Band minimum with Rashba spin–orbit coupling and a Zeeman term, in a square lattice with plane group p4gm

A spin-½ particle in the infinite plane has H = p² + 0.3 p₁σy − 0.3 p₂σx + 0.05 σz + V, where p₁ and p₂ are the components of −i∇ along ∇x and across it (on the side of ∇y), and

V = 3 C₁
C₁ = sin 3x sin 2y − sin 2x sin 3y

Lengths are in units of a/2π and energies of (2πħ/a)²/2m, for a square of side a. Reciprocal vectors G = (h, j) have integer entries, and |G|² = h² + j². Bound its least energy E₁ over all Bloch vectors.

Bounds are rounded outwards (lower ones down, upper ones up), and squared distances are rounded up. Percentages come from the printed numbers.

Term by term V ≥ −(3×2) = −6, and subdividing the cell proves V ≥ v = −5.45. First bound E₀, the least energy of p² + V, whose eigenfunction is positive and so fully symmetric.

function | t = p² | mean square
f₁ = 1 | 0 | 1
f₂ = cos x cos y | 2 | 1/4
f₃ = sin 3x sin 2y − sin 2x sin 3y | 13 | 1/2
f₄ = cos 4x + cos 4y | 16 | 1
f₅ = cos 5x cos y + cos x cos 5y | 26 | 1/2
f₆ = cos 6x + cos 6y | 36 | 1
f₇ = cos 5x cos 5y | 50 | 1/4
f₈ = cos 6x cos 4y + cos 4x cos 6y | 52 | 1/2

C₁f₁ = f₃
Vf₁ = 3 f₃
C₁f₃ = (1/2) f₁ − (1/2) f₂ − (1/4) f₄ + (1/2) f₅ − (1/4) f₆ − (1/2) f₇ + (1/4) f₈
Vf₃ = 1.5 f₁ − 1.5 f₂ − 0.75 f₄ + 1.5 f₅ − 0.75 f₆ − 1.5 f₇ + 0.75 f₈

Orthogonal to f₁ and f₃, p² + V ≥ t + v ≥ 2 − 5.45 = −3.45. So E = −3.525 is a lower bound if the Schur complement of p² + V − E on f₁ and f₃ is nonnegative. Each other function lowers that by at most the product of its couplings over t + v − E, which leaves [[a, b], [b, c]], with
a = 3.525
c = 8.2625 − 0.5625/0.075 − 0.5625/14.075 − 1.125/24.075 − 0.5625/34.075 − 0.5625/48.075 − 0.28125/50.075 ≥ 0.6419
b = 1.5
As a > 0 and ac ≥ b², E₀ ≥ −3.525. From above, f₁ + u f₃ has energy (3 u + 6.5 u²)/(1 + 0.5 u²), and u = −0.22 gives E₀ ≤ −0.337. More functions give −0.35868 ≤ E₀ ≤ −0.35867.

Without V the least energy is min [p² − √(0.09 p² + 0.0025)] = −0.05, so E₁ ≥ −5.5000. Multiplying the minimizing spinor plane wave by that eigenfunction gives E₁ ≤ E₀ − 0.05 ≤ −0.4086. Completing squares, H = (p₁ + 0.15σy)² + (p₂ − 0.15σx)² − 0.045 + 0.05σz + V. A gauge field, even a matrix one, can't bring the kinetic energy below that of the spinor's modulus, so this diamagnetic inequality gives E₁ ≥ E₀ − 0.045 − 0.05 ≥ −0.4537. Or give a share s of p² to the spin terms and the rest to V, and add the two parts' least energies. These rows include the best of s = 0.1, 0.2, …, 0.9:

s | spin part ≥ | lattice part ≥ | E₁ ≥
0.2 | −0.1181 | −0.4582 | −0.5763
0.4 | −0.0674 | −0.6413 | −0.7087

V's symmetries, with the spin turned to match and time reversed for each reflection, leave 1/8 of the zone, a triangle with corners Γ = (0, 0), X = (1/2, 0) and M = (1/2, 1/2). Keep 354 spinor waves, and use H ≥ p² − 0.3 |p| − 5.5 on the rest, with |p| ≥ |G| − max |k|, in a Schur complement at energy 0.5, to get a lower matrix. Cut the domain into cells, and let μ be the lower matrix's least eigenvalue at k, which is at most the lowest band there. For any point c, μ − |k − c|² is concave in k, so its least value at the corners bounds the whole cell. With rounded entries, eight triangles give E₁ ≥ −0.4130:

corners | μ there | c | squared distance to c | least difference
Γ, (1/16, 0), (1/32, 1/32) | −0.4121, −0.4114, −0.4117 | (0.03, 0) | 0.0009, 0.0011, 0.0010 | −0.4130
(1/32, 1/32), (1/16, 0), (1/16, 1/16) | −0.4117, −0.4114, −0.4105 | (0.05, 0.02) | 0.0005, 0.0006, 0.0020 | −0.4125
(1/16, 0), (1/8, 0), (1/16, 1/16) | −0.4114, −0.4085, −0.4105 | (0.07, 0.02) | 0.0005, 0.0035, 0.0019 | −0.4124
(1/16, 1/16), (1/8, 0), (1/8, 1/8) | −0.4105, −0.4085, −0.4033 | (0.09, 0.04) | 0.0013, 0.0029, 0.0085 | −0.4118
(1/8, 0), (1/4, 0), (1/8, 1/8) | −0.4085, −0.3899, −0.4033 | (0.12, 0.04) | 0.0017, 0.0185, 0.0073 | −0.4106
(1/8, 1/8), (1/4, 0), (1/4, 1/4) | −0.4033, −0.3899, −0.3568 | (0.16, 0.09) | 0.0025, 0.0162, 0.0337 | −0.4061
(1/4, 0), X, (1/4, 1/4) | −0.3899, −0.2798, −0.3568 | (0.25, 0.06) | 0.0036, 0.0661, 0.0361 | −0.3935
(1/4, 1/4), X, M | −0.3568, −0.2798, −0.1313 | (0.3, 0.2) | 0.0050, 0.0800, 0.1300 | −0.3618

Ritz's value at Γ gives E₁ ≤ −0.411993. The slack is the distance to the best upper bound, as a share of E₀ − E₁ ≈ 0.0533. Now bisect the worst cell repeatedly, each half keeping its parent's bound if that is better. Here the corner values and distances aren't rounded.

method | E₁ ≥ | slack | time
diamagnetic | −0.4537 | 78% | –
sharing, s = 0.2 | −0.5763 | 308% | –
one triangle | −0.4362 | 45% | 0.3 s
eight triangles | −0.41268 | 1.3% | 2.7 s
30 triangles | −0.412009 | 0.030% | 9.4 s

So −0.412009 ≤ E₁ ≤ −0.411993. The spin terms gain between 1.06 and 1.07 times what they do without V. At other couplings:

spin–orbit terms times | E₀ − E₁ | without V | a near-best k
0.5 | [0.0508, 0.0509] | 0.0500 | (0, 0)
1 | [0.0533, 0.0534] | 0.0500 | (0, 0)
1.5 | [0.0678, 0.0679] | 0.0630 | (0.19, 0)